Onsager's bound for 60 ions in a round harmonic trap

60 classical point ions move in three dimensions, each of charge q = 1. A pair at distance r has the energy qq′/r, and the trap gives each particle ρ²/2, where ρ is its distance from the centre. Enclose the lowest energy E₀.

Bounds are rounded outwards (lower ones down, upper ones up). Gaps come from the printed bounds.

Onsager's idea is to smear each charge over a ball of radius a. By Newton's theorem that can only lower the repulsions, and it adds the self-energy 3q²/(5a). The result is a charged fluid, whose energy is convex in its density, so it can't lie below the fluid's equilibrium.

The fluid. A layer that encloses the charge y balances at ρ³ = y, and adds (3/2)(y²)^(1/3) per unit charge, whose integral is 0.9(y⁵)^(1/3). Here y runs from 0 to 60, so ρ runs from 0 to 3.9149 and the energy is 827.614.

Smearing also raises a particle's trap energy by (3/10)qa². The two costs are least at a³ = q, when the ball has the fluid's density, and then total 0.9q²/a. So a = 1, and with the unrounded a each particle costs 0.9. Subtracting 54.000 gives E₀ ≥ 773.614.

The best of 300 numerical descents gives 773.614 ≤ E₀ ≤ 774.511. Its particles lie at these ρ:
fluid | crystal | 2a | median distance to the nearest particle
0.00–3.91 | 12 at 1.60–1.61, 48 at 3.14–3.27 | 2.00 | 1.64

Overlapping balls account for 17.4% of the gap (uncertified, from unrounded values): 213 pairs within 2.00, the closest at 1.60. The rest is the smeared crystal's energy above the fluid's. Relative to the correlation energy, 53.10, by which the crystal undercuts the 827.614 of the fluid, the gap is 1.7%. Other shapes, each at its best size, do no better:
smearing | lower bound | gap
hollow spheres | 770.91 | 6.8%
Gaussian clouds | 771.78 | 5.1%

By the virial theorem the trap holds a third of E₀, so in any ground state its energy is between 257.871 and 258.171, and the root-mean-square ρ between 2.9318 and 2.9336.